Testing eleven moments of four fermion modes

The c are fermion operators, and n = c†c. Does any state have these means?
  (a) ⟨n₂⟩ = 0.55, ⟨n₃⟩ = 0.8, ⟨n₄⟩ = 0.05, ⟨n₁n₂⟩ = 0.35, ⟨n₁n₄⟩ = 0, ⟨n₃n₄⟩ = 0, ⟨c†₂c₄⟩ = 0, ⟨n₁c†₂c₄⟩ = −0.1, ⟨n₃c†₁c₂⟩ = 0.35, ⟨n₃c†₁c₄⟩ = 0.1, ⟨c†₁c†₃c₄c₂⟩ = 0.05
  (b) ⟨n₂⟩ = 0.85, ⟨n₃⟩ = 0.3, ⟨n₄⟩ = 0.35, ⟨n₁n₂⟩ = 0.2, ⟨n₁n₄⟩ = 0.05, ⟨n₃n₄⟩ = 0.05, ⟨c†₂c₄⟩ = −0.3, ⟨n₁c†₂c₄⟩ = 0.1, ⟨n₃c†₁c₂⟩ = −0.1, ⟨n₃c†₁c₄⟩ = −0.15, ⟨c†₁c†₃c₄c₂⟩ = −0.15
  (c) ⟨n₂⟩ = 0.9, ⟨n₃⟩ = 0.25, ⟨n₄⟩ = 0.5, ⟨n₁n₂⟩ = 0, ⟨n₁n₄⟩ = 0.4, ⟨n₃n₄⟩ = 0.05, ⟨c†₂c₄⟩ = −0.15, ⟨n₁c†₂c₄⟩ = −0.2, ⟨n₃c†₁c₂⟩ = −0.15, ⟨n₃c†₁c₄⟩ = 0.15, ⟨c†₁c†₃c₄c₂⟩ = 0.25
  (d) ⟨n₂⟩ = 0.3, ⟨n₃⟩ = 0.55, ⟨n₄⟩ = 0.85, ⟨n₁n₂⟩ = 0.05, ⟨n₁n₄⟩ = 0.2, ⟨n₃n₄⟩ = 0.45, ⟨c†₂c₄⟩ = −0.05, ⟨n₁c†₂c₄⟩ = 0.1, ⟨n₃c†₁c₂⟩ = 0.05, ⟨n₃c†₁c₄⟩ = −0.15, ⟨c†₁c†₃c₄c₂⟩ = −0.1

(a) For A = x₁·c†₁c₂ + x₂·c†₁c₄ + x₃·n₃ + x₄·c†₄c₃ with real x, every state has ⟨A†A⟩ = xᵀMx ≥ 0 (the G condition). Here Mᵢⱼ is the real part of ⟨Oᵢ†Oⱼ⟩, for the operators O in A. The given means are real, so the adjoint of each operator has the same mean:
  M₁₁ = ⟨n₂⟩ − ⟨n₁n₂⟩; M₁₂ = ⟨c†₂c₄⟩ − ⟨n₁c†₂c₄⟩; M₁₃ = ⟨n₃c†₁c₂⟩; M₁₄ = ⟨c†₁c†₃c₄c₂⟩
  M₂₂ = ⟨n₄⟩ − ⟨n₁n₄⟩; M₂₃ = ⟨n₃c†₁c₄⟩; M₂₄ = 0
  M₃₃ = ⟨n₃⟩; M₃₄ = 0
  M₄₄ = ⟨n₃⟩ − ⟨n₃n₄⟩
With the given numbers, M = [[0.2, 0.1, 0.35, 0.05], [0.1, 0.05, 0.1, 0], [0.35, 0.1, 0.8, 0], [0.05, 0, 0, 0.8]]. No principal 2 × 2 minor is negative. Completing squares,
  20xᵀMx = (1/16)(x₁ + 16x₄)² + (2x₁ + x₂ + 2x₃)² + (3/4)(x₁ + 4x₃)² − (13/16)x₁².

The squared forms are independent, so a negative coefficient makes xᵀMx negative for some x, and no state has these means. For example, A = −n₃ + 3c†₁c₂ − 3c†₁c₄ demands 9⟨n₂⟩ + ⟨n₃⟩ + 9⟨n₄⟩ − 18⟨c†₂c₄⟩ − 9⟨n₁n₂⟩ − 9⟨n₁n₄⟩ + 18⟨n₁c†₂c₄⟩ − 6⟨n₃c†₁c₂⟩ + 6⟨n₃c†₁c₄⟩ ≥ 0, but 9·0.55 + 0.8 + 9·0.05 − 9·0.35 + 18·(−0.1) − 6·0.35 + 6·0.1 = −0.25.

(b) With the given numbers, M = [[0.65, −0.4, −0.1, −0.15], [−0.4, 0.3, −0.15, 0], [−0.1, −0.15, 0.3, 0], [−0.15, 0, 0, 0.25]]. Completing squares,
  20xᵀMx = (1/5)(−3x₁ + 5x₄)² + (1/6)(−8x₁ + 6x₂ − 3x₃)² + (1/2)(−4x₁ + 3x₃)² − (112/15)x₁².

No state has these means: A = n₃ + c†₁c₂ + c†₁c₄ demands ⟨n₂⟩ + ⟨n₃⟩ + ⟨n₄⟩ + 2⟨c†₂c₄⟩ − ⟨n₁n₂⟩ − ⟨n₁n₄⟩ − 2⟨n₁c†₂c₄⟩ + 2⟨n₃c†₁c₂⟩ + 2⟨n₃c†₁c₄⟩ ≥ 0, but 0.85 + 0.3 + 0.35 + 2·(−0.3) − 0.2 − 0.05 − 2·0.1 + 2·(−0.1) + 2·(−0.15) = −0.05.

(c) With the given numbers, M = [[0.9, 0.05, −0.15, 0.25], [0.05, 0.1, 0.15, 0], [−0.15, 0.15, 0.25, 0], [0.25, 0, 0, 0.2]]. Completing squares,
  20xᵀMx = (1/4)(5x₁ + 4x₄)² + (1/2)(x₁ + 2x₂ + 3x₃)² + (1/2)(−9x₁ + x₃)² − (117/4)x₁².

No state has these means: A = 2n₃ + c†₁c₂ − 3c†₁c₄ − c†₄c₃ demands ⟨n₂⟩ + 5⟨n₃⟩ + 9⟨n₄⟩ − 6⟨c†₂c₄⟩ − ⟨n₁n₂⟩ − 9⟨n₁n₄⟩ − ⟨n₃n₄⟩ + 6⟨n₁c†₂c₄⟩ + 4⟨n₃c†₁c₂⟩ − 12⟨n₃c†₁c₄⟩ − 2⟨c†₁c†₃c₄c₂⟩ ≥ 0, but 0.9 + 5·0.25 + 9·0.5 − 6·(−0.15) − 9·0.4 − 0.05 + 6·(−0.2) + 4·(−0.15) − 12·0.15 − 2·0.25 = −0.2.

(d) With the given numbers, M = [[0.25, −0.15, 0.05, −0.1], [−0.15, 0.65, −0.15, 0], [0.05, −0.15, 0.55, 0], [−0.1, 0, 0, 0.1]]. Completing squares,
  20xᵀMx = 2(−x₁ + x₄)² + (1/3)(3x₁ − 3x₂ + x₃)² + (2/5)(5x₂ − x₃)² + (154/15)x₃².

No square has a negative coefficient, which proves nothing by itself. But the means are those of −|1100⟩ + |1010⟩ − 2|1001⟩ + |0110⟩ − 2|0101⟩ + 3|0011⟩ (created in the order of the modes), of squared norm 20.